Magnetization steps of spins 1 on a gyroelongated hexagonal pyramid

All 13 sites have spin s = 1. H = Σ J Sᵢ·Sⱼ over 30 bonds:
J = 1 on the path 1–2–…–12, 1–6, 1–7, 1–8, 1–13, 2–8, 2–9, 2–13, 3–9, 3–10, 3–13, 4–10, 4–11, 4–13, 5–11, 5–12, 5–13, 6–12, 6–13, 7–12
Bound the lowest energy E(S) of each total spin. With M the total Sᶻ, which M are provably the ground state's in H − hM?

Bounds on E(S) are rounded outwards (lower ones down, upper ones up), and the largest ε is rounded up. Gaps, steps and percentages come from the printed numbers.

The polarized state has E(13) = 30×1 = 30. A magnon Σ uᵢS⁻ᵢ lowers this by ε if εuᵢ = Σⱼ J sⱼ(uᵢ − uⱼ). Here Σⱼ J sⱼ is 5 on {1…6}, 4 on {7…12} and 6 on {13}, which leads to ε(ε − 6)(ε − 7)(ε² − 7ε + 9)²(ε² − 11ε + 26)(ε² − 11ε + 29)² = 0. The largest ε is the top root of ε² − 11ε + 26, just under 7.5616. With each spin split into 2s spins 1/2, magnons are bosons whose hard cores and SᶻSᶻ repulsion (J > 0) only raise the energy, so E(13 − k) ≥ 30 − 7.5616k, and ε is the saturation field.

For S = 9, split H − 6.375M into solvable pieces, whose minima add up to a lower bound. S(A) sums the spins on the sites A, and a ⊗ b → c gives the sizes of two spins and of their sum. M′ is a piece's own M:
  0.5 S₇·S₈ − M′ is least at 1 ⊗ 1 → 1: 0.5×(−1) − 1×1 = −1.5; likewise S₇·S₁₂, S₈·S₉, S₉·S₁₀, S₁₀·S₁₁ and S₁₁·S₁₂
  0.25 S(1,2,8)² − 1.375M′ is least at spin 2: 0.25×6 − 1.375×2 = −1.25; likewise S(1,6,7)², S(2,3,9)², S(3,4,10)², S(4,5,11)² and S(5,6,12)²
  0.25 S(1,2,13)² − 1.0625M′ is least at spin 2: 0.25×6 − 1.0625×2 = −0.625; likewise S(1,6,13)², S(2,3,13)², S(3,4,13)², S(4,5,13)² and S(5,6,13)²
  0.25 S(1,7,8)² − 1.5M′ is least at spin 2: 0.25×6 − 1.5×2 = −1.5; likewise S(2,8,9)², S(3,9,10)², S(4,10,11)², S(5,11,12)² and S(6,7,12)²
Bonds in several pieces get their full J: 2×0.5 = 1 on 1–2, 1–7, 1–13, 7–8 (and bonds equivalent by symmetry). The pieces' fields total 1.5 + 2×1.375 + 2×1.0625 = 6.375 on 1…6; 2×1.5 + 1.375 + 2×1 = 6.375 on 7…12; 6×1.0625 = 6.375 on 13. Subtract the squares' s(s+1) terms, 27. The sum is −6×1.5 − 6×1.25 − 6×0.625 − 6×1.5 − 27 = −56.25, so at M = S, E(S) ≥ −56.25 + 6.375S.

A moment bound minimizes ⟨H⟩ requiring only ⟨O†O⟩ ≥ 0 for spin polynomials O of a given degree, and that S² acts as S(S+1) in the moments used. From degree 2 it also uses two facts about a sector's lowest state: ⟨[H, Sᵢ·Sⱼ×Sₖ]⟩ = 0, and ⟨[O, [H, O]]⟩ ≥ 0 for O = Σ c Sᵢ·Sⱼ. At S = 9 the sizes are 11 (<0.1 s) and 308 (0.3 s) moments. Certified bounds on E(S), with the pieces retuned for each S:
S | multiplets | magnons ≥ | pieces ≥ | degree 1 ≥ | degree 2 ≥ | trial ≤
12 | 12 | 22.438 | 21.450 | 12.999 | 22.364 | 22.439
11 | 78 | 14.876 | 14.250 | 6.999 | 15.720 | 16.115
10 | 351 | 7.315 | 7.525 | 1.499 | 9.702 | 10.287
9 | 1209 | −0.247 | 1.125 | −3.501 | 4.232 | 4.842
8 | 3354 | −7.808 | −5.000 | −8.001 | −0.695 | 0.126
7 | 7722 | −15.370 | −10.200 | −12.001 | −5.085 | −4.145
6 | 15,015 | −22.932 | −15.000 | −15.501 | −8.933 | −7.835
5 | 24,882 | −30.493 | −19.500 | −18.501 | −12.232 | −11.174
4 | 35,178 | −38.055 | −23.000 | −21.001 | −14.976 | −13.804
3 | 42,042 | −45.616 | −25.800 | −23.001 | −17.161 | −15.994
2 | 41,262 | −53.178 | −27.900 | −24.501 | −18.782 | −17.649
1 | 30,537 | −60.740 | −29.700 | −25.501 | −19.838 | −18.819
0 | 11,298 | −68.301 | −31.500 | −26.001 | −20.339 | −19.308

Relative to the spectrum's width, about 30 + 19.308 = 49.308, the worst gaps to the trial energies are 99.4% for magnons (at S = 0), 25% for pieces (at S = 0), 19% for degree 1 (at S = 12) and 2.4% for degree 2 (at S = 4).

M = S is lowest wherever its trial energy − hS is below the lower bound − hS′ of every other spin S′. That proves these steps below saturation:
  M = 12 between h = 22.439 − 15.72 = 6.719 and 30 − 22.439 = 7.561
This, at 12/13 of the full M, spans 11% of the saturation field. The table leaves M = 0, 1, 2, 3, 4, 5, 6, 7, 8, 9, 10 and 11 undecided.